(s + d)⊗h pseudo-Jahn–Teller model with a state-dependent frequency: bounds on ⟨N⟩

A level |s⟩ (σz = −1) and five degenerate levels |i⟩ (σz = +1) are mixed by five degenerate vibrations aᵢ. Their number of quanta, N = Σaᵢ†aᵢ, has no cut-off, and in units of one quantum
H = N + σz + 0.5σzN + 0.2Σᵢ(|s⟩⟨i| + |i⟩⟨s|)(aᵢ + aᵢ†).
Enclose ⟨N⟩ in the lowest of the states that H connects to |s⟩ with no quanta.

Bounds are rounded outwards (lower ones down, upper ones up), and pivots are rounded down. Widths come from the printed numbers.

Rotations and reflections leave one state for each N: (Σaᵢ†²)ʲ on the starting state for N = 2j, and Σaᵢ†|i⟩⟨s| on that for N = 2j+1. Raising an |s⟩ state gives Σaᵢaᵢ† = N + 5 as the squared norm, and lowering it gives N. In this chain d(n) = ⟨n|H|n⟩ and β(n) = ⟨n−1|H|n⟩², counting sites from 0.
d(2j) = 2j − 1 − 0.5(2j) = j − 1, β(2j) = 0.04(2j).
d(2j+1) = (2j+1) + 1 + 0.5(2j+1) = 3j + 2.5, β(2j+1) = 0.04(2j+5).
Thus d = −1, 2.5, 0, 5.5, 1, 8.5, 2, 11.5, … and β = 0, 0.2, 0.08, 0.28, 0.16, 0.36, 0.24, 0.44, ….

The lowest state is a trial state for H + εN, whose lowest level therefore obeys E(ε) ≤ E(0) + ε⟨N⟩. So E(0) is needed from above, and E(±ε) from below. The state ψ = (100, −13, 4) has Σψ² = 10185 and Σdψ² = −10000 + 422.5 = −9577.5, and the links subtract 2(1300√0.2 + 52√0.08) ≥ 1192.1, so ⟨H⟩ ≤ (−9577.5 − 1192.1)/10185 ≤ −1.0573. Its own value of N, (169 + 32)/10185 ≈ 0.0197, is no bound.

For ε = 0.05, d(2j) = 1.1j − 1 and d(2j+1) = 3.1j + 2.55. For any weight q > 0, a link can lower the energy by at most qψ(n)² + (β/q)ψ(n−1)², by a completed square. So H ≥ diag R, with R(n) = d(n) − q(n) − β(n+1)/q(n+1) and q(0) = 0. The weights q(2j) = 0.32(2j) and q(2j+1) = 0.8(2j+5) give
R(2j) = 1.1j − 1 − 0.32(2j) − 0.05 = 0.46j − 1.05,
R(2j+1) = 3.1j + 2.55 − 0.8(2j+5) − 0.125 = 1.5j − 1.575.
Beyond site 3, R(n) ≥ R(4) = −0.13 ≥ x = −1.0567, so there the pivots of H − x, eliminated inwards by p(n) = d(n) − x − β(n+1)/p(n+1), are at least q(n). From q(4) = 1.28, rounding down:
p(3): 6.7067 − 0.16/1.28 → 6.5817
p(2): 1.1567 − 0.28/6.5817 → 1.1141
p(1): 3.6067 − 0.08/1.1141 → 3.5348
p(0): 0.0567 − 0.2/3.5348 → 0.0001
All are positive, so E(0.05) ≥ −1.0567.

For ε = −0.05, d(2j) = 0.9j − 1 and d(2j+1) = 2.9j + 2.45. The same q gives R(2j) = 0.26j − 1.05 and R(2j+1) = 1.3j − 1.675. Beyond site 3, R(n) ≥ R(4) = −0.53 ≥ x = −1.0586, and from q(4) = 1.28:
p(3): 6.4086 − 0.16/1.28 → 6.2836
p(2): 0.9586 − 0.28/6.2836 → 0.914
p(1): 3.5086 − 0.08/0.914 → 3.421
p(0): 0.0586 − 0.2/3.421 → 0.0001
So E(−0.05) ≥ −1.0586.

Hence ⟨N⟩ ≥ (−1.0567 + 1.0573)/0.05 = 0.012 and ⟨N⟩ ≤ (−1.0573 + 1.0586)/0.05 = 0.026. With more digits in the energies, and ⟨N⟩ ≈ 0.0188 as the scale:
last site kept | ε | lower | upper | width/⟨N⟩
1 | ±0.1 | −0.004 | 0.038 | 2.2
1 | ±0.01 | −0.19 | 0.22 | 22
1 | ±0.001 | −2.00 | 2.04 | 215
3 | ±0.1 | 0.0178 | 0.0201 | 0.12
3 | ±0.01 | 0.01857 | 0.01901 | 0.023
3 | ±0.001 | 0.0177 | 0.0199 | 0.12
5 | ±0.1 | 0.0178 | 0.0201 | 0.12
5 | ±0.01 | 0.01868 | 0.01891 | 0.012
5 | ±0.001 | 0.018779 | 0.018802 | 0.0012

The curvature −E″(0) ≈ 0.022 adds about 0.022|ε| to the width at small ε, while errors in the energies are divided by |ε|. From the row with last site 5 and ε = ±0.001, 0.018779 ≤ ⟨N⟩ ≤ 0.018802.